Eight impenetrable particles of unequal masses

Point particles of masses 3, 2, 3, 2, 3, 2, 3 and 3 keep that order in a hard box of length 1. H = −Σ(1/mᵢ)∂ᵢ², and ψ vanishes at every contact, so this is a billiard in an 8-simplex. Bound its ground energy E, in units of π².

Bounds are rounded outwards (lower ones down, upper ones up). Percentages come from the printed bounds.

Equal masses m are free fermions with E = 204/m, and adding mass lowers E, so 68 ≤ E ≤ 102.

Let s₀, …, s₈ be the gaps. Their product φ is positive, and its local energy Hφ/φ, whose minimum is a lower bound (Barta), is 2/(3s₀s₁) + 1/(s₁s₂) + 2/(3s₂s₃) + 1/(s₃s₄) + 2/(3s₄s₅) + 1/(s₅s₆) + 2/(3s₆s₇) + 2/(3s₇s₈). Apply AM–GM with the weights (8, 7, 5, 8, 5, 8, 5, 8)/54. The resulting monomial is least at s = (8, 15, 12, 13, 13, 13, 13, 13, 8)/108, so π²E ≥ 8×54³/(8¹⁶·12¹²·13⁶⁵·14⁷·15³⁰·16¹⁶·24¹⁶)^(1/54), or E ≥ 48.98.

Dropping the kinetic energy of every (k + 1)-th particle turns it into a wall that may stand anywhere. A block between walls costs e/length², and by Hölder the blocks together cost at least (Σ∛e)³. Unequal blocks are triangles and tetrahedra, certified by finite elements. Their e and all cube roots are rounded down.

k | frozen particles | blocks' masses and e | cost
1 | 1, 3, 5, 7 | (2) 1/2; (2) 1/2; (2) 1/2; (3) 1/3 | (0.793 + 0.793 + 0.793 + 0.693)³ ≥ 28.99
1 | 2, 4, 6, 8 | (3) 1/3; (3) 1/3; (3) 1/3; (3) 1/3 | (0.693 + 0.693 + 0.693 + 0.693)³ ≥ 21.30
2 | 1, 4, 7 | (2, 3) 2.062; (3, 2) 2.062; (3) 1/3 | (1.272 + 1.272 + 0.693)³ ≥ 33.91
2 | 2, 5, 8 | (3) 1/3; (3, 2) 2.062; (2, 3) 2.062 | (0.693 + 1.272 + 1.272)³ ≥ 33.91
2 | 3, 6 | (3, 2) 2.062; (2, 3) 2.062; (3, 3) 5/3 | (1.272 + 1.272 + 1.185)³ ≥ 51.85
3 | 1, 5 | (2, 3, 2) 6.265; (2, 3, 3) 5.427 | (1.843 + 1.757)³ ≥ 46.65
3 | 2, 6 | (3) 1/3; (3, 2, 3) 5.325; (3, 3) 5/3 | (0.693 + 1.746 + 1.185)³ ≥ 47.59
3 | 3, 7 | (3, 2) 2.062; (2, 3, 2) 6.265; (3) 1/3 | (1.272 + 1.843 + 0.693)³ ≥ 55.21
3 | 4, 8 | (3, 2, 3) 5.325; (3, 2, 3) 5.325 | (1.746 + 1.746)³ ≥ 42.58

Each particle moves in k of its k + 1 rows, so E ≥ 28.99 + 21.30 ≥ 50.29, E ≥ (33.91 + 33.91 + 51.85)/2 ≥ 59.83 and E ≥ (46.65 + 47.59 + 55.21 + 42.58)/3 ≥ 64.01. From above, try Πsᵃ, with a power a for each gap.

gap | adjacent Σ1/m | a | Σ(1/m)/(2a − 1) | mean s
s₀ | 1/3 | 5/4 | 2/9 | 3.5/35 = 0.100
s₁ | 1/3 + 1/2 = 5/6 | 3/2 | 5/12 | 4/35 = 0.114
s₂ | 1/2 + 1/3 = 5/6 | 3/2 | 5/12 | 4/35 = 0.114
s₃ | 1/3 + 1/2 = 5/6 | 3/2 | 5/12 | 4/35 = 0.114
s₄ | 1/2 + 1/3 = 5/6 | 3/2 | 5/12 | 4/35 = 0.114
s₅ | 1/3 + 1/2 = 5/6 | 3/2 | 5/12 | 4/35 = 0.114
s₆ | 1/2 + 1/3 = 5/6 | 3/2 | 5/12 | 4/35 = 0.114
s₇ | 1/3 + 1/3 = 2/3 | 3/2 | 1/3 | 4/35 = 0.114
s₈ | 1/3 | 5/4 | 2/9 | 3.5/35 = 0.100

With Σ(2a + 1) = 35 and the fourth column's sum, Dirichlet's integral gives π²E ≤ 34×33×(59/18)/4. A polynomial factor improves on it:

degree | terms | E ≤ | excess over 68.00 | time
0 | 1 | 93.16 | 37% | 5 ms
1 | 9 | 91.61 | 35% | 5 ms
2 | 45 | 85.79 | 26% | 9 ms
3 | 165 | 84.00 | 24% | 30 ms

So 68.00 ≤ E ≤ 84.00, where the lower bound is the equal-mass one, which no later step beats. The last trial state has the mean gaps (0.088, 0.118, 0.119, 0.120, 0.120, 0.119, 0.118, 0.110, 0.088).